The Neumann gap of a polyomino of 19 squares

· A B C D · ·
E F G H I J K
· · L M · · ·
N O P Q · · ·
R · S · · · ·

With ∂ψ/∂n = 0 on the boundary of these 19 unit squares, the continuum −∇² has λ₁ = 0. Bound λ₂. Where is its eigenfunction steepest?

Bounds are rounded outwards (lower ones down, upper ones up). Widths come from the printed bounds.

Let m be the mean of ψ on a square. Over adjacent pairs, Σ(m − m′)² ≤ ∫|∇ψ|², and the variance within the squares is at most ∫|∇ψ|²/π². Adding the variances between and within them gives 1/λ₂ ≤ 1/a + 1/π², where a is the gap of the squares' graph Laplacian.

Dropping AF, CH, DI, LM and PQ leaves a tree. Join every pair of squares by its path. By Cauchy–Schwarz, 19/a is at most the largest total length of the paths through one link.

link | smaller side | sizes | each side's summed distances to it | total length
GL | LNOPRS | 6, 13 | 12, 26 | 6×13 + 13×12 + 6×26 = 390
GH | HIJKMQ | 6, 13 | 9, 29 | 6×13 + 13×9 + 6×29 = 369
LP | NOPRS | 5, 14 | 7, 39 | 5×14 + 14×7 + 5×39 = 363
BG | ABCD | 4, 15 | 4, 36 | 4×15 + 15×4 + 4×36 = 264
OP | NOR | 3, 16 | 3, 54 | 3×16 + 16×3 + 3×54 = 258
HI | IJK | 3, 16 | 3, 45 | 3×16 + 16×3 + 3×45 = 231
NO | NR | 2, 17 | 1, 70 | 2×17 + 17×1 + 2×70 = 191
IJ | JK | 2, 17 | 1, 61 | 2×17 + 17×1 + 2×61 = 173
BC | CD | 2, 17 | 1, 52 | 2×17 + 17×1 + 2×52 = 155
HM | MQ | 2, 17 | 1, 48 | 2×17 + 17×1 + 2×48 = 147
FG | EF | 2, 17 | 1, 41 | 2×17 + 17×1 + 2×41 = 133
NR | R | 1, 18 | 0, 87 | 18 + 87 = 105
JK | K | 1, 18 | 0, 78 | 18 + 78 = 96
CD | D | 1, 18 | 0, 69 | 18 + 69 = 87
MQ | Q | 1, 18 | 0, 65 | 18 + 65 = 83
PS | S | 1, 18 | 0, 59 | 18 + 59 = 77
EF | E | 1, 18 | 0, 58 | 18 + 58 = 76
AB | A | 1, 18 | 0, 54 | 18 + 54 = 72

So a ≥ 19/390 and λ₂ ≥ 0.0484. The full Laplacian has the diagonal (2, 3, 3, 2, 1, 3, 4, 4, 3, 2, 1, 3, 3, 2, 2, 4, 2, 1, 1). With 0.126 taken off it, the pivots are 1.87, 2.34, 2.45, 1.47, 0.874, 1.05, 1.79, 2.29, 1.26, 1.08, −0.049, 5.36, 5.29, 1.87, 1.34, 2.91, 1.39, 0.062, 0.016. Only K's is negative, so a > 0.126 and λ₂ ≥ 0.124. From above, try a bilinear ψ with these corner values:

  ·  −6  −6  −7  −9 −10   ·   ·
 −6  −6  −5  −6  −8 −11 −15 −17
 −6  −6  −2  −1  −5 −12 −15 −17
 22  19   9   4   3   ·   ·   ·
 23  20  12   8   5   ·   ·   ·
 23  24  11  12   ·   ·   ·   ·

Summed from A to S, ∫|∇ψ|² = (4 + 12 + 30 + 28 + 0 + 60 + 100 + 154 + 172 + 76 + 24 + 444 + 300 + 60 + 514 + 196 + 82 + 46 + 52)/6 = 1177/3, ∫ψ² = (1192 + 1302 + 2040 + 3262 + 1296 + 840 + 490 + 976 + 2998 + 6358 + 9228 + 438 + 150 + 15906 + 8356 + 2548 + 940 + 18244 + 4180)/36 = 20186/9 and ∫ψ = −1. Without its mean, ψ gives λ₂ ≤ 0.175. On triangles of diameter h, Crouzeix–Raviart elements with Liu's correction, and conforming linear ones, give these lower and upper bounds:

h | edges | lower | upper | width/upper | time
1 | 129 | 0.137 | 0.177 | 23% | 10 ms
1/2 | 486 | 0.147 | 0.163 | 9.8% | 20 ms
1/4 | 1884 | 0.1520 | 0.1580 | 3.8% | 50 ms
1/8 | 7416 | 0.1537 | 0.1561 | 1.5% | 0.4 s (also bounding λ₃ to λ₆)

As the last mesh also gives λ₃ ≥ 0.286, the level is simple. An accurate trial state spends these percentages of its kinetic energy in each square, uncertified:

 · <1  1  1  1  ·  ·
<1  2  5  7  6  3  1
 ·  · 17 11  ·  ·  ·
 4 21 13  4  ·  ·  ·
 2  ·  1  ·  ·  ·  ·

L, O and P take 51% of it, on 16% of the area.